9 + 8 unequal charges on the sphere S⁴ with the Gaussian core exp(−3r²)

17 classical particles lie on the unit sphere in ℝ⁵: 9 of kind A with charge q = 1 and 8 of kind B with charge q = 4. A pair at chord distance r has the energy qq′ times exp(−3r²). Enclose the lowest total energy E₀.

Bounds are rounded outwards (lower ones down, upper ones up). Unless stated otherwise, gaps come from the printed bounds.

With t = x·y = 1 − r²/2, two unit charges have f(t) = exp(6t − 6). The zonal polynomials of S⁴ are P₁ = t, P₂ = (5t² − 1)/4, P₃ = (7t³ − 3t)/4, P₄ = (21t⁴ − 14t² + 1)/8, … By the addition theorem, Σ_ij z_i z_j P_k(t_ij) ≥ 0 for any weights z.

First take z = q. Then any h = Σ c_k P_k ≤ f with c₁, c₂, … ≥ 0 gives E₀ ≥ [1681c₀ − 137h(1)]/2, as Σq = 41 and Σq² = 137. That is the Delsarte–Yudin problem for M = 1681/137 ≈ 12.27 equal particles. If their low multipoles vanished, a particle's partners would have Σ t^j = M⟨t^j⟩ − 1, with the uniform average ⟨t^j⟩, that is −1, 1.454, −1, 0.0517, … The best h of degree m touches f at the nodes t of their Gauss or Radau rule, with weights w, and proves 68.5 Σ w f. The table uses the unrounded t and w.
m | t (w) | f(t) | lower bound
1 | −0.089 (11.27) | 0.001456 | 1.12
2 | −1 (1.43), 0.044 (9.84) | 6.144×10⁻⁶, 0.003232 | 2.17
3 | −0.736 (2.53), 0.098 (8.74) | 2.990×10⁻⁵, 0.004472 | 2.683

A single h touches f at the same t for all pairs, whatever their charges. Instead give pairs of the kinds a and b their own h_ab = c_ab + Σ G_k[a, b] P_k ≤ f. If the matrices G_k are positive semidefinite, each multipole term T_k = ½ Σ_ij q_i q_j G_k[a_i, a_j] P_k(t_ij) is nonnegative, and E is a constant plus Σ_pairs qq′(f − h_ab) + Σ T_k. A certificate of degree 3, checked in interval arithmetic, is
h_AA = 0.017927 + 0.07242 P₁ + 0.09532 P₂ + 0.07946 P₃
h_AB = 0.013362 + 0.04163 P₁ + 0.04836 P₂ + 0.0279 P₃
h_BB = 0.008571 + 0.02394 P₁ + 0.02454 P₂ + 0.0098 P₃
The G_k pass an exact positivity test, with determinants 6.8×10⁻⁷, 4.6×10⁻⁷, 3.0×10⁻⁷. The constant is qq′c_ab for each pair, less ½q² Σ_k G_k[a, a] for each particle:
E₀ ≥ 36 × 0.017927 + 288 × 0.013362 + 448 × 0.008571 − 4.5 × 0.2472 − 64 × 0.05828 = 3.491116.

Semidefinite programs give the best certificates. The middle columns are the dual optimum's nearest shell with at least 0.05 partners, as t (partners), and are uncertified.
degree | A around A | A around B | B around B | lower bound | seconds
1 | 0.014 (8) | −0.052 (9) | −0.118 (7) | 1.16 | 0.05
2 | 0.213 (7.54) | 0.105 (7.28) | −0.003 (6.4) | 2.38 | 0.1
3 | 0.423 (4.15) | 0.211 (6.16) | 0.044 (5.62) | 3.4923 | 0.1
4 | 0.419 (4.35) | 0.211 (6.03) | 0.046 (5.68) | 3.4928 | 0.2
7 | 0.419 (4.35) | 0.211 (6.03) | 0.046 (5.68) | 3.4928 | 0.3
14 | 0.419 (4.35) | 0.211 (6.03) | 0.046 (5.68) | 3.4928 | 0.5

The best of 800 numerical descents has its nearest pairs in these ranges (up to four in a row).
pairs | t (partners) | energy of all such pairs
A around A | 0.39 (5.33), −0.21 (0.89), −0.63 (1.78) | 0.6347
A around B | 0.23 (5), −0.52 (4) | 1.6167
B around B | 0.05 (6), −0.89 (1) | 1.3166
So 3.4928 ≤ E₀ ≤ 3.5680. Relative to the upper bound, the gap is 25% with a single h of degree 3, and with matrices 67% at degree 1, 33% at 2, 2.1% at 3, 2.1% at 4, 2.1% at 7 and 2.1% at 14.

From unrounded values, the last gap comes from f − h on AA pairs (44%), f − h on AB pairs (26%), f − h on BB pairs (11%), T₄ (8%) and other terms, each no larger (11% in all). In the degree-14 certificate, the top eigenvectors of G₁, G₂, …, times the charges, weight a B 2.3, 2.02, 1.39, 0.1 times as much as an A, against the charge ratio 4.